Lower bounds from spin-reflection positivity for a ring of 11 sites with bonds to first and second neighbours in the attractive Hubbard model

The 11 sites have one orbital each, and the 22 bonds are 1–2–…–11, 1–3, 1–10, 1–11, 2–4, 2–11, 3–5, 4–6, 5–7, 6–8, 7–9, 8–10 and 9–11. The Hamiltonian is H = −t Σ hᵢⱼ + U Σ nᵢ↑nᵢ↓, where hᵢⱼ = Σσ (c†ᵢσ cⱼσ + h.c.) hops along a bond. Here t = 1 and U = −2, so energies are in units of t.

E(N) is the lowest energy of this finite lattice model with N electrons. We certify E(6) and its even neighbours.

Bounds are rounded outwards (lower ones down, upper ones up), unless marked ≈. Differences and percentages come from the printed numbers, and errors marked < are rounded up.

Every multiplet of 6 electrons has a state with three of each spin. Its amplitudes form a 165×165 matrix W, indexed by the up and down occupations a and b. H acts as L(W) = TW + WT + D∘W, where T is the one-body operator for three spinless fermions, ∘ multiplies entries and D(a, b) = −2a·b. So D is minus a Gram matrix.

Replacing a Hermitian W by |W| can't raise that term and changes no other, so some lowest state has W₀ ⪰ 0 (Lieb). If W ≻ 0 and L(W) ⪰ eW, then E(6) tr(W₀W) = tr(W₀L(W)) ≥ e tr(W₀W). This matrix form of Barta's bound needs only 165×165 factorizations for 27,225 amplitudes. The one-electron levels are −4, −2.513 (twice), 0.236 (twice), 0.479 (twice), 1.594 (twice) and 2.204 (twice). W = 1 has L(W) = 2T − 6, so the lowest three give e ≈ 2×(−9.026) − 6 = −24.052. The best determinant found gives −19.68971 and a converged Lanczos vector −19.97546. Errors below are measured from the latter, as shares of the correlation energy between the two, 0.28575.

The matrix exp(−βT) is a number-projected BCS state, and multiplying its entries by exp(−gD), a Gutzwiller factor, keeps it positive. With tr W² = 1 and δ = 10⁻⁷ added to the diagonal, the largest e and the Rayleigh quotient bracket E(6) (a dash is below −100):

β | g = 0 | g = 0.05 | g = 0.1 | g = 0.2 | g = 0.3
0.3 | [−21.1, −15.6] | [−21.2, −15.1] | [−21.3, −14.5] | [−21.6, −13.4] | [−21.9, −12.3]
0.5 | [−20.33, −18.4] | [−20.46, −18.1] | [−20.59, −17.7] | [−20.87, −16.7] | [−21.2, −15.5]
0.7 | [−61, −19.50] | [−20.15, −19.43] | [−20.25, −19.25] | [−20.51, −18.6] | [−20.78, −17.5]
1.5 | [–, −19.72] | [−49, −19.890] | [−24.5, −19.965] | [−22.4, −19.83] | [−22.6, −19.31]
3 | [–, −19.69] | [−72, −19.86] | [−70, −19.951] | [−58, −19.85] | [−46, −19.37]
10 | [–, −19.68] | [–, −19.86] | [–, −19.951] | [−72, −19.85] | [−52, −19.37]

The best lower bound here, at β = 0.7 and g = 0.05, errs by 61%, and the best upper bound, at β = 1.5 and g = 0.1, by 3.7%. The latter state's own lower bound is worse than that of W = 1. Lanczos vectors grown from W = 1 needn't be positive, so δ is tuned for their lower bounds.

steps | least eigenvalue of W | δ | E(6) ≥ | error | E(6) ≤ | error
4 | −0.04 | 0.1 | −20.96 | 345% | −17.550 | 849%
8 | −0.002 | 0.01 | −20.018 | 15% | −19.9706 | 1.7%
12 | −5×10⁻⁶ | 0.001 | −19.9797 | 1.5% | −19.97546 | <0.004%

After 37 Lanczos steps, W's eigenvalues begin 0.980, 0.079, 0.079, 0.072 and 0.072. With δ = 10⁻⁷ it proves −19.97547 ≤ E(6) ≤ −19.97546, in 0.04 s. Other sectors go the same way.

N | size of W | free electrons | E(N) ≥ | E(N) ≤ | E(N) − E(N − 2)
2 | 11 | −8.000 | −8.2440 | −8.2439 | –
4 | 55 | −13.026 | −14.1504 | −14.1503 | [−5.9065, −5.9063]
6 | 165 | −18.052 | −19.9755 | −19.9754 | [−5.8252, −5.8250]
8 | 330 | −17.580 | −21.3565 | −21.3564 | [−1.3811, −1.3809]
10 | 462 | −17.108 | −22.6449 | −22.6448 | [−1.2885, −1.2883]

So at N = 6 the next pair costs 4.4439 to 4.4443 more than the last, against 5.498 for free electrons.